Certified correlations of the spin-½ compass–Heisenberg J₁–J₃ chain

Each site n ∈ ℤ has a spin Sₙ of length ½ (ħ = 1), and

H = Σₙ [Sₙ·Sₙ₊₁ + 0.5 (SˣₙSˣₙ₊₁ + Sₙ·Sₙ₊₃ + SᶻₙSᶻₙ₊₃)].

Bound the mean of O = SˣₙSˣₙ₊₁, averaged over n, in every ground state, and then other correlations.

Bounds, including those on probabilities, are rounded outwards (lower ones down, upper ones up). Widths and probabilities come from the printed bounds.

The spectrum of O runs from −0.25 to 0.25. A matrix-product state of bond dimension χ = 48 has energy at most U = −0.6668 per site. A ground state of H is a trial state for H + tΣₙO, so if that operator's energy is at least L(t), then t⟨O⟩ ≥ L(t) − U.

For t = 2, that operator is the sum of the translates of

K = 0.2 S₁·S₂ + 0.3 S₂·S₃ + 0.3 S₃·S₄ + 0.2 S₄·S₅ + 0.8 Sˣ₁Sˣ₂ + 0.45 Sˣ₂Sˣ₃ + 0.45 Sˣ₃Sˣ₄ + 0.8 Sˣ₄Sˣ₅ + 0.25 S₁·S₄ + 0.25 S₂·S₅ + 0.25 Sᶻ₁Sᶻ₄ + 0.25 Sᶻ₂Sᶻ₅.

The sectors of K begin at −1.1391 for even parity under Π(−1)^(s − m) and −1.1391 for odd. So ⟨O⟩ ≥ (−1.140 + 0.6668)/2 ≥ −0.237.

For t = −2, take

K = 0.6 S₁·S₂ − 0.2 S₂·S₃ + 0.6 S₃·S₄ − 0.85 Sˣ₁Sˣ₂ + 0.2 Sˣ₂Sˣ₃ − 0.85 Sˣ₃Sˣ₄ + 0.5 S₁·S₄ + 0.5 Sᶻ₁Sᶻ₄.

The sectors of K begin at −0.6251 for even parity and −0.616 for odd. So ⟨O⟩ ≤ (−0.626 + 0.6668)/(−2) ≤ −0.020.

Averaged over translations, any state's density matrix on S₁…S₇ has equal marginals on its first and last six spins. Minimizing the energy over all such matrices, at round values of t picked with hindsight from the optimization below, gives:

t | L(t) | ⟨O⟩
−2 | −0.541 | ≤ −0.062
−1 | −0.593 | ≤ −0.073
−0.5 | −0.643 | ≤ −0.047
1 | −0.882 | ≥ −0.216
2 | −1.092 | ≥ −0.213
5 | −1.798 | ≥ −0.227

With t optimized for each side, and shown rounded, the interval closes as follows. Each row rests on separate certificates, which are not printed. Widths are fractions of the operator's spectral range.

cluster | L(0) | best t (lower, upper) | ⟨O⟩ | width | time
S₁…S₄ | −0.920 | 15, −2.2 | −0.245 to −0.025 | 44% | 0.05 s
S₁…S₅ | −0.770 | 3.4, −1.75 | −0.229 to −0.029 | 40% | 0.07 s
S₁…S₆ | −0.770 | 3.4, −1.75 | −0.229 to −0.029 | 40% | 0.1 s
S₁…S₇ | −0.709 | 1.5, −1.15 | −0.212 to −0.074 | 28% | 1 s

Without any U, S₁…S₇ allows −0.25 to 0.25; with U = −0.49999 (χ = 1), −0.25 to 0.015; with U = −0.628 (χ = 2), −0.231 to −0.046; with U = −0.6605 (χ = 4), −0.216 to −0.069.

The same method bounds other means. The last two columns, from the density matrix that gives L(0) and from the trial state, are uncertified.

operator | spectral range | proved on S₁…S₇ | width | at L(0) | trial state
Sₙ·Sₙ₊₁ | 1 | −0.457 to −0.325 | 13% | −0.418 | −0.405
SˣₙSˣₙ₊₁ | 0.5 | −0.212 to −0.074 | 28% | −0.147 | −0.133
Sₙ·Sₙ₊₃ | 1 | −0.410 to −0.187 | 22% | −0.311 | −0.265
SᶻₙSᶻₙ₊₃ | 0.5 | −0.202 to −0.037 | 33% | −0.122 | −0.126
SᶻₙSᶻₙ₊₁ | 0.5 | −0.218 to −0.075 | 29% | −0.155 | −0.165
SʸₙSʸₙ₊₁ | 0.5 | −0.180 to −0.052 | 26% | −0.117 | −0.107
SˣₙSˣₙ₊₂ | 0.5 | −0.001 to 0.189 | 38% | 0.093 | 0.076
SᶻₙSᶻₙ₊₂ | 0.5 | 0.006 to 0.195 | 38% | 0.103 | 0.116
SʸₙSʸₙ₊₂ | 0.5 | −0.030 to 0.136 | 33% | 0.047 | 0.037

These averages over n have consequences. The spins Sₙ and Sₙ₊₁ are entangled for at least some n, as −0.325 < −0.25, the limit for separable states, and form a singlet with mean probability 57.5 to 70.7%. The signs of ⟨SˣₙSˣₙ₊₂⟩ and ⟨SʸₙSʸₙ₊₂⟩ stay open.